Confining the equilibrium size of ¹Σ⁺ in two electrons on three charges 3/4 (line with spacings R and 5R/4)

Two electrons move in the continuum around fixed point charges: X(1), X(2) and X(3) lie on a line in that order, with spacings R and 5R/4. In atomic units Ĥ = h₁ + h₂ + 1/r₁₂ + C/R, with h = −∇²/2 − (3/4)/r_X(1) − (3/4)/r_X(2) − (3/4)/r_X(3). Here C/R is the centres' exact repulsion, so C is (9/16)/1 + (9/16)/1.25 + (9/16)/2.25 = 1.2625. The point group is C∞v, of whose rotations about the z axis only multiples of 45° are used to sort the states. E(R) is the lowest level in ¹Σ⁺ (totally symmetric). Where is its minimum, with the shape held fixed?

Bounds are rounded outwards (lower ones down, upper ones up), and each chord's constant term comes from its rounded slope. Gaps and percentages come from the printed numbers, and the gaps are rounded up.

At each size, h is replaced by certified lower bounds on its levels, and 1/r₁₂ by the smaller (Q r₁₂ Q)⁻¹ on a set Q of orbital pairs. That is Bazley's lower bound on E, and it also gives a ρ below the next level. A normalized ψ of K correlated Gaussians gives the upper bound λ, with residual r = (Ĥ − λ)ψ. For a shift c that makes Ĥ + c positive, (Ĥ − E)(Ĥ − ρ)/(Ĥ + c) ≥ 0. This weighted form of Temple's inequality puts E within the gap μ(ρ + c)/(ρ − λ) of λ, for a certified μ ≥ ⟨r|(Ĥ + c)⁻¹|r⟩, rounded up far enough to cover the rounding of λ. An uncertified scan with a small basis locates the well and guides the choice of sizes. At R = 1.37, where ρ = −0.518 and c = 2.799:

K | λ | weighted gap
8 | −0.856 | 0.0224·2.281/0.338 ≤ 0.152
16 | −0.8645 | 0.00572·2.281/0.3465 ≤ 0.0377
32 | −0.86664 | 0.00115·2.281/0.34864 ≤ 0.00753
64 | −0.86707 | 0.000154·2.281/0.34907 ≤ 0.00101
128 | −0.8671242 | 1.33×10⁻⁵·2.281/0.3491242 ≤ 0.0000869
256 | −0.86712852 | 1.27×10⁻⁶·2.281/0.34912852 ≤ 0.00000830

The well's lowest upper bound is U = −0.86712852, at R = 1.37. Other sizes, each with its own c, can do with fewer Gaussians where they lie well above that:

R | Bazley | ρ | K | λ | weighted gap | best lower bound L | seconds
0.6 | −0.5118 | 0.175 | 8 | −0.474 | 0.0197·3.771/0.649 ≤ 0.115 | −0.5118 | 5.7
1.07 | −0.8613 | −0.399 | 64 | −0.842510 | 0.000124·2.642/0.443510 ≤ 0.000739 | −0.843249 | 8.7
1.28 | −0.8814 | −0.491 | 128 | −0.8653902 | 1.30×10⁻⁵·2.363/0.3743902 ≤ 0.0000821 | −0.8654723 | 13
1.345 | −0.8825 | −0.512 | 256 | −0.86698494 | 1.43×10⁻⁶·2.31/0.35498494 ≤ 0.00000931 | −0.86699425 | 34
1.363 | −0.8822 | −0.516 | 256 | −0.86711198 | 1.35×10⁻⁶·2.278/0.35111198 ≤ 0.00000876 | −0.86712074 | 33
1.37 | −0.8822 | −0.518 | 256 | −0.86712852 | 1.27×10⁻⁶·2.281/0.34912852 ≤ 0.00000830 | −0.86713682 | 36
1.383 | −0.8819 | −0.522 | 256 | −0.86711249 | 1.34×10⁻⁶·2.016/0.34511249 ≤ 0.00000783 | −0.86712032 | 33
1.403 | −0.8816 | −0.527 | 256 | −0.86697482 | 1.49×10⁻⁶·2.004/0.33997482 ≤ 0.00000879 | −0.86698361 | 32
1.48 | −0.8789 | −0.543 | 128 | −0.8653171 | 1.53×10⁻⁵·1.934/0.3223171 ≤ 0.0000919 | −0.8654090 | 13
1.77 | −0.8595 | −0.588 | 64 | −0.84866 | 0.000195·1.729/0.26066 ≤ 0.00130 | −0.84996 | 7.4
3 | −0.7518 | −0.632 | 16 | −0.7435 | 0.00890·1.358/0.1115 ≤ 0.1084 | −0.7518 | 5.5
6.5 | −0.6252 | −0.599 | 8 | −0.612 | 0.0151·1.337/0.013 ≤ 1.553 | −0.6252 | 5.2
14 | −0.5882 | −0.583 | 8 | −0.5829 | no bound | −0.5882 | 6.1

Scaling lengths by R turns R²Ĥ into a kinetic energy plus R times a fixed potential, so R²E is concave and lies above its chords. Between sizes a and b, R²(E − U) is therefore at least its own chord less |U|(R − a)(b − R). Give each size with L > U the reach w = R√((L − U)/|U|), rounded down. By Cauchy–Schwarz, E stays above U between two sizes whose reaches add up to more than the step between them:

R | L − U | w | w + next w, against the step
0.6 | 0.35532852 | 0.384 | 0.561 > 0.47
1.07 | 0.02387952 | 0.177 | 0.2329 > 0.21
1.28 | 0.00165622 | 0.0559 | 0.0726 > 0.065
1.345 | 0.00013427 | 0.0167 | 0.02078 > 0.018
1.363 | 0.00000778 | 0.00408 | —
1.37 | −0.00000830 | no reach | —
1.383 | 0.00000820 | 0.00425 | 0.02235 > 0.02
1.403 | 0.00014491 | 0.0181 | 0.084 > 0.077
1.48 | 0.00171952 | 0.0659 | 0.3149 > 0.29
1.77 | 0.01716852 | 0.249 | 1.339 > 1.23
3 | 0.11532852 | 1.09 | 4.52 > 3.5
6.5 | 0.24192852 | 3.43 | 11.37 > 7.5
14 | 0.27892852 | 7.94 | —

For small R, uniting the centres and dropping the electrons' repulsion (1s², charge 9/4) gives E ≥ −5.0625 + 1.2625/R, which is at least −0.86 up to R = 0.3. Its reach there is 0.0272, and 0.4112 > 0.3 joins it to R = 0.6. For large R, the lowest level of h is above −0.3793 at R = 14 and never falls on stretching (Lieb and Simon), so from there on E ≥ −0.7586 > U. Over all R, then, E is lowest between R = 1.363 and 1.383 (±0.73%). The chords there, rounded down to R²E ≥ 1.62505981 − 2.37415249R and 1.63964694 − 2.38480003R, keep E above −0.8671374 and −0.8671488, so that minimum is in [−0.8671488, −0.86712852]. The minimum is between 0.30462852 and 0.3046488 below separated centres with one 1s electron on a charge 3/4 and one 1s electron on another charge 3/4 (−9/32 − 9/32 = −0.5625), a depth known to ±0.0033%. Other ways of breaking up, or of changing shape, may lie lower. Bazley's bounds alone first exceed U at R = 1.07 and 1.77, going outwards.